Bound states of a waveguide dead end with one lead

· ← A · · ·
· · B · C ·
D E F G H I
· J · · · ·
K L · · · ·

The lettered columns are 2, 3, 1, 3, 1 and 3 wide, and the rows, from the top, 2, 1, 1, 3 and 3 high. The arrow continues its row or column to infinity. With hard walls, bound the eigenvalues λₙ of −∇² below the continuum.

Bounds are rounded outwards (lower ones down, upper ones up). Gaps and binding energies come from the printed numbers.

The lead is 2 wide, so the continuum's edge is π²/4 = 2.467401. Hersch's method gives each shared border its own number p, and adds p∫ψ² over that border to the energy on one side and −p∫ψ² on the other, which changes nothing in total. Each piece then separates into intervals with these Robin coefficients at their ends (∞ at walls), and λ₁ is at least the lowest piece's level. The table gives each interval's two coefficients and its ground state, with rounded constants and coordinates measured within the piece, and adds up the exact levels, each rounded down.

piece | x ends: ground state | y ends: ground state | level ≥
A | (1.21, ∞): sin(2.09(1−x)) | (−1.84, ∞): sinh(1.84(2−y)) | 4.387 − 3.377 = 1.010
B | (∞, ∞): sin(πx) | (−2.97, 1.84): cosh(2.97(1−y) + 0.72) | 9.869 − 8.843 = 1.026
C | (∞, ∞): sin(πx) | (−2.99, ∞): sinh(2.97(1−y)) | 9.869 − 8.848 = 1.021
D | (∞, −2.97): sinh(2.97x) | (∞, ∞): sin(πy) | −8.821 + 9.869 = 1.048
E | (2.97, 2.24): sin(0.837x + 0.27) | (−0.89, ∞): sin(0.568(1−y)) | 0.699 + 0.322 = 1.021
F | (−2.24, 2.97): sinh(2.23(1−x) + 0.98) | (∞, 2.97): sin(2.45y) | −4.985 + 6.010 = 1.025
G | (−2.97, 2.24): cosh(2.97(3−x) + 0.98) | (∞, ∞): sin(πy) | −8.821 + 9.869 = 1.048
H | (−2.24, 2.97): sinh(2.23(1−x) + 0.98) | (∞, 2.99): sin(2.45y) | −4.985 + 6.023 = 1.038
I | (−2.97, ∞): sinh(2.97(3−x)) | (∞, ∞): sin(πy) | −8.821 + 9.869 = 1.048
J | (∞, ∞): sin(πx/3) | (−0.35, 0.89): sinh(0.295(3−y) + 0.34) | 1.096 − 0.087 = 1.009
K | (∞, −0.55): sinh(0.277x) | (∞, ∞): sin(πy/3) | −0.077 + 1.096 = 1.019
L | (0.55, ∞): sin(0.737(3−x)) | (∞, 0.35): sin(0.682y) | 0.543 + 0.464 = 1.007

The lead at A, with p = −1.21, has π²/4 − 1.21² ≥ 1.003. So λ₁ ≥ 1.003.

Cutting off a lead 1.5 widths down with a Robin wall of coefficient κ leaves a tail that costs at least its threshold minus κ². So λₙ is at least the smaller of that and the cut region's n-th level, which finite elements bound by Lehmann–Goerisch. The same functions, with tails that decay at the rate κ, give upper bounds. Binding is the edge minus the upper bound.

n | κ | lower | upper | binding/edge | gap/binding
1 | 1.176 | 1.08218 | 1.08220 | 56.1% | 0.0014%
2 | 0.9251 | 1.61123 | 1.61124 | 34.7% | 0.0012%
3 | 0.3642 | 2.33471 | 2.33473 | 5.38% | 0.015%

Neumann cuts at the arrows' tails leave level 4 at or above 2.921, so exactly three levels lie below the edge. The maps give the trial probabilities in percent (uncertified), with the sign of ψ, or ± where both signs matter.

n = 1, with under 1% in the lead:
 ·  · <1  ·  ·  ·
 ·  · <1  · <1  ·
<1  1 <1 <1 <1 <1
 · 29  ·  ·  ·  ·
10 60  ·  ·  ·  ·

n = 2, with under 1% in the lead:
  ·   ·  <1   ·   ·   ·
  ·   ·  <1   ·  <1   ·
 <1  +6  <1  <1  <1  <1
  · +63   ·   ·   ·   ·
−12 −19   ·   ·   ·   ·

n = 3, with under 1% in the lead:
  ·   ·  <1   ·   ·   ·
  ·   ·  <1   ·  <1   ·
 <1  +6  <1  <1  <1  <1
  · ±27   ·   ·   ·   ·
+38 ±29   ·   ·   ·   ·